A lower bound from overlapping impurity models for a C₁₀H₁₀ cation with one hexagon in the Hubbard model

The neutral parent is C₁₀H₁₀, with the SMILES [CH2]C(=C)c1ccc([CH2])cc1. Its 10 carbons, numbered in that order, have one π orbital each, and the 10 bonds are 1–2–3, 4–5–6–7–8, 9–10, 2–4, 4–10 and 7–9. The Hamiltonian is H = −t Σ hᵢⱼ + U Σ nᵢ↑nᵢ↓, where hᵢⱼ = Σσ (c†ᵢσ cⱼσ + h.c.) hops along a bond. Here t = 1 and U = 4, so energies are in units of t.

We bound E₀, the lowest energy of this finite lattice model with nine π electrons, by writing H as small impurity models plus free electrons.

Bounds are rounded outwards (lower ones down, upper ones up). Gaps and their percentages come from the printed numbers.

The Hückel levels are ±2.236, ±1.732, ±1 (twice) and 0 (twice), so nine free electrons leave an open shell, with one in the two orbitals at 0. The best determinant found gives −5.450 and a Lanczos vector of spin 1/2 over 52,920 determinants gives E₀ ≤ −6.760. The difference, 1.310, serves as the correlation energy.

Let P be the spin-summed density matrix of free electrons at a temperature τ. For τ = 0.7, the best of seven tried for single atoms, the chemical potential is −0.26 and the occupations, each rounded from its full value, are 1.89, 1.78, 1.48 (×2), 0.82 (×2), 0.28 (×2), 0.11 and 0.05. In P, atom i is tied to just one other orbital, its bath fᵢ ∝ Σ Pᵢⱼcⱼ over j ≠ i. Since 4n↑n↓ = 2(n − 1)² + 2(n − 1), we take from H, for each atom, the two-orbital piece 2(nᵢ − 1)² − vΣσ(c†ᵢσfᵢσ + h.c.) + a(nᵢ − 1) + b(Σσ f†ᵢσfᵢσ − 1), with fᵢ normalized. What remains has no interaction, and the lowest energies of all the parts add up to a lower bound, although the fᵢ overlap. A piece's lowest energy is taken over all electron numbers. Below, fᵢ is row i of 100P, rounded and without its smallest entries, for the first of the equivalent atoms; v, a and b are tuned; and the slack is the piece's mean in the symmetry-averaged trial state less its bound.

atoms | fᵢ ∝ | v | a | b | energy ≥ | slack
1, 3 | 49c₂ + 5c₃ − 5c₅ − 5c₁₀ + 3c₄ | 0.31 | 1.1 | 0.13 | −0.2162 | 0.136
2 | 49c₁ + 49c₃ + 40c₄ − 4c₆ − 4c₉ | 0.84 | 1.04 | 0.42 | −0.9874 | 0.152
4 | 46c₅ + 46c₁₀ + 40c₂ − 8c₇ + 3c₁ + 3c₃ | 0.62 | 1 | 0.39 | −0.6264 | 0.156
5, 10 | 51c₆ + 46c₄ − 10c₉ − 5c₁ − 5c₃ − 5c₈ | 0.58 | 0.91 | 0.16 | −0.5719 | 0.109
6, 9 | 51c₅ + 45c₇ − 10c₁₀ − 4c₂ + 4c₈ | 0.56 | 1.04 | 0.32 | −0.5377 | 0.115
7 | 49c₈ + 45c₆ + 45c₉ − 8c₄ | 0.78 | 0.93 | 0.41 | −0.8751 | 0.132
8 | 49c₇ − 5c₅ − 5c₁₀ + 4c₆ + 4c₉ | 0.39 | 1.07 | 0.18 | −0.3094 | 0.098

The 10 pieces add up to at least −5.4499. H's one-body matrix less theirs has eigenvalues e = −2.1420, −1.7234, −1.2531, −1.1635, −1.1623, −1.1620, −1.1603, −1.1597, −1.1046 and −0.7292, and the remainder is Σ e(n − 1) over those orbitals, plus (U/2)(9 − 10) = −2. With 9 electrons Σ e(n − 1) is at least −0.967, so E₀ ≥ −2 − 0.967 − 5.4499 = −8.4169. The 10 pieces' slacks add up to 1.258, which is 76% of the 1.6569 between this and the upper bound.

With P unrounded, τ sets how far the baths reach. A piece can also be a bond with its baths (orthogonalized to it and each other), any one-body terms and tuned shares of U. Each bound is found and verified in about 0.4 s for atoms and 1.6 s for bonds, and gaps are shares of the correlation energy.

τ | neighbours' share of Σ Pᵢⱼ², i ≠ j | E₀ ≥ from 10 atoms | gap | E₀ ≥ from 10 bonds | gap
0.1 | 89% | −8.576 | 139% | −7.613 | 65%
0.2 | 89% | −8.544 | 136% | −7.608 | 65%
0.3 | 92% | −8.463 | 130% | −7.586 | 63%
0.5 | 96% | −8.386 | 124% | −7.505 | 57%
0.7 | 98% | −8.376 | 123% | −7.436 | 52%
1 | 99% | −8.409 | 126% | −7.399 | 49%
2 | 99.9% | −8.510 | 134% | −7.495 | 56%

At τ = 1, the 13 connected triples with their baths (up to six orbitals, 46 s) give E₀ ≥ −7.076, a gap of 24%. Without baths, the bounds and gaps are −11.937 (395%) for atoms, −10.024 (249%) for bonds, −8.415 (126%) for triples and −7.471 (54%) for connected sets of four. At best, −7.076 ≤ E₀ ≤ −6.760. At other U, the best of those temperatures give:

U | best determinant | E₀ ≤ | τ | E₀ ≥ from atoms | gap | τ | E₀ ≥ from bonds | gap
0.5 | −10.9635 | −11.0017 | 0.1 | −11.2135 | 554% | 0.1 | −11.0592 | 151%
1 | −10.006 | −10.157 | 0.1 | −10.583 | 282% | 0.1 | −10.303 | 97%
2 | −8.158 | −8.731 | 0.1 | −9.605 | 153% | 0.7 | −9.053 | 56%
8 | −3.495 | −4.856 | 2 | −7.206 | 173% | 2 | −5.916 | 78%